A one-dimensional cluster ABCD with contact forces

The real line holds one particle A of mass 1, one particle B of mass 1, one particle C of mass 2 and a fixed centre D. H = Σpᵢ²/2mᵢ + Σgᵢⱼδ(xᵢ − xⱼ) over six pairs (ħ = 1), where g(AB) = −4, g(AC) = −1, g(AD) = −1, g(BC) = −3, g(BD) = −2 and g(CD) = −1. Is ABCD stable, and where is the bottom E of its spectrum?

Decimal bounds, including those on the margin of stability, are rounded outwards (lower ones down, upper ones up). Percentages come from the printed bounds.

A pair of reduced mass μ has the cusp exp(−κ|x|), with κ = −μg: κ(AB) = 4 × 1/2 = 2, κ(AC) = 1 × 2/3 = 2/3, κ(AD) = 1 × 1 = 1, κ(BC) = 3 × 2/3 = 2, κ(BD) = 2 × 1 = 2 and κ(CD) = 1 × 2 = 2. So AB is bound at −½ × 2 × 4 = −4, AC is bound at −½ × 2/3 × 1 = −1/3, AD is bound at −½ × 1 × 1 = −1/2, BC is bound at −½ × 2 × 3 = −3, BD is bound at −½ × 2 × 2 = −2 and CD is bound at −½ × 2 × 1 = −1.

Share each particle's kinetic energy equally among its attractive pairs (three for A, three for B, three for C), which then have reduced masses μ(AB) = 3/2, μ(AC) = 2, μ(AD) = 3, μ(BC) = 2, μ(BD) = 3 and μ(CD) = 6. That gives E ≥ −Σμg²/2 = −65/2 = −32.5000.

Barta: E is at least the least Hψ/ψ of any positive ψ. The product ψ of the six cusps cancels every δ, and decays in each gap at the rate a = Σκ of the pairs spanning it. With vᵢ = −∂ᵢ ln ψ/mᵢ, the twelve orderings up to reflection have
ordering | a | v | Hψ/ψ = −Σ½mv² | probability
ABCD | 11/3, 17/3, 5 | −11/3, −2, 1/3, 0 | −53/6 | 0.1137
ABDC | 11/3, 17/3, 14/3 | −11/3, −2, 0, 7/3 | −85/6 | 0.1218
ACBD | 11/3, 7, 5 | −11/3, −5/3, 2, 0 | −23/2 | 0.0921
ACDB | 11/3, 7, 6 | −11/3, −5/3, 0, 6 | −55/2 | 0.0767
ADBC | 11/3, 20/3, 14/3 | −11/3, 0, 2, 7/3 | −85/6 | 0.1036
ADCB | 11/3, 20/3, 6 | −11/3, 0, 1/3, 6 | −149/6 | 0.0805
BACD | 6, 17/3, 5 | −6, 1/3, 1/3, 0 | −109/6 | 0.0695
BADC | 6, 17/3, 14/3 | −6, 1/3, 0, 7/3 | −47/2 | 0.0745
BCAD | 6, 20/3, 5 | −6, −1/3, 5/3, 0 | −39/2 | 0.0591
BDAC | 6, 7, 14/3 | −6, 0, 7/3, 7/3 | −157/6 | 0.0603
CABD | 14/3, 7, 5 | −7/3, −7/3, 2, 0 | −61/6 | 0.0723
CBAD | 14/3, 20/3, 5 | −7/3, −2, 5/3, 0 | −53/6 | 0.0759
The least value, in ACDB, proves E ≥ −55/2 = −27.5000. The probabilities go as 1/Πa, and averaging with their unrounded values gives E ≤ −41317/2502 ≤ −16.5135.

The v need not be a gradient. Squaring ∂ᵢ + mᵢvᵢ proves E ≥ −max Σ½mv² whenever the separation speeds of two neighbours, before and after their exchange, add up to at least −2g: 8 for AB, 2 for AC, 2 for AD, 6 for BC, 4 for BD and 2 for CD. The centre D keeps v = 0. The optimum rounds to this, with v reversed and negated in mirror images.
ordering | v | Σ½mv²
ABCD | −5.25, −2.78, 0.17, 0 | 17.67435
ABDC | −4.67, −2.09, 0, 2.17 | 17.7974
ACBD | −4.69, −2.58, 0.47, 0 | 17.7649
ACDB | −3.29, −1.53, 0, 4.47 | 17.7434
ADBC | −3.42, 0, 1.91, 3.17 | 17.72115
ADCB | −2.82, 0, 0.47, 5.21 | 17.76915
BACD | −5.94, −0.41, −0.12, 0 | 17.74025
BADC | −5.34, 0.08, 0, 1.88 | 17.7954
BCAD | −5.78, −0.89, 0.82, 0 | 17.8325
BDAC | −4.52, 0, 2.08, 2.32 | 17.7608
CABD | −3.39, −3.5, 0.52, 0 | 17.7523
CBAD | −3.67, −2.56, 1.42, 0 | 17.7539
In ABDC, for instance, AB has 2.58 + 5.42 = 8 with BADC, BD has 2.09 + 1.91 = 4 with ADBC and DC has 2.17 − 0.17 = 2 with ABCD. Hence E ≥ −17.8325.

For an upper bound, let the rate in a gap depend freely on the two groups that it separates: a = 3.9 for A–BCD, 5.4 for B–ACD, 5.2 for C–ABD, 6.5 for D–ABC, 6.1 for AB–CD, 7.6 for AC–BD and 7.3 for AD–BC.
ordering | probability | v | Σ½mv² | contacts Σga
ABCD | 0.0976 | −3.9, −2.2, −0.2, 0 | 10.07 | −15.6 − 18.3 − 6.5 = −40.4
ABDC | 0.1219 | −3.9, −2.2, 0, 2.6 | 16.79 | −15.6 − 12.2 − 5.2 = −33
ACBD | 0.0783 | −3.9, −1.85, 1.1, 0 | 11.63 | −3.9 − 22.8 − 13 = −39.7
ACDB | 0.0942 | −3.9, −1.85, 0, 5.4 | 25.61 | −3.9 − 7.6 − 10.8 = −22.3
ADBC | 0.1019 | −3.9, 0, 2.1, 2.6 | 16.57 | −3.9 − 14.6 − 15.6 = −34.1
ADCB | 0.0981 | −3.9, 0, 0.95, 5.4 | 23.09 | −3.9 − 7.3 − 16.2 = −27.4
BACD | 0.0705 | −5.4, −0.7, −0.2, 0 | 14.87 | −21.6 − 6.1 − 6.5 = −34.2
BADC | 0.0881 | −5.4, −0.7, 0, 2.6 | 21.59 | −21.6 − 6.1 − 5.2 = −32.9
BCAD | 0.0589 | −5.4, −0.95, 0.8, 0 | 15.80 | −16.2 − 7.3 − 6.5 = −30
BDAC | 0.0707 | −5.4, 0, 2.4, 2.6 | 24.22 | −10.8 − 7.6 − 5.2 = −23.6
CABD | 0.0587 | −2.6, −2.4, 1.1, 0 | 10.25 | −5.2 − 30.4 − 13 = −48.6
CBAD | 0.0611 | −2.6, −2.1, 0.8, 0 | 9.285 | −15.6 − 29.2 − 6.5 = −51.3
The unrounded entries give E ≤ −17.0036, and sums of 3, 8 and 24 such functions give −17.0684, −17.2301 and −17.3149 (1.1 s).

Against E ≤ −17.3149, relative gaps are 88% for shared kinetic energy, 59% for Barta and 2.6% for the unrounded v, whose bound is −17.7601 (20 ms). Uncertified, the optimum's multipliers (and the trial state) give probability 0.126 (0.127) to ABDC, 0.126 (0.110) to ADCB and 0.103 (0.106) to ADBC, the trial state's three likeliest orderings, while ⟨δ⟩ is 2.75 (2.66) for AB, 2.14 (2.19) for AC, 2.58 (2.62) for AD, 3.06 (2.94) for BC, 3.57 (3.35) for BD and 3.47 (3.57) for CD.

The same bound on the fragments gives thresholds of at least −9.0621 for D + ABC, at least −8.5817 for C + ABD, at least −8.4603 for A + BCD, −5 for AB + CD, −7/2 for AD + BC, at least −2.4279 for B + ACD and −7/3 for AC + BD. So ABCD is stable, by at least 8.2528, or about 48% of |E|.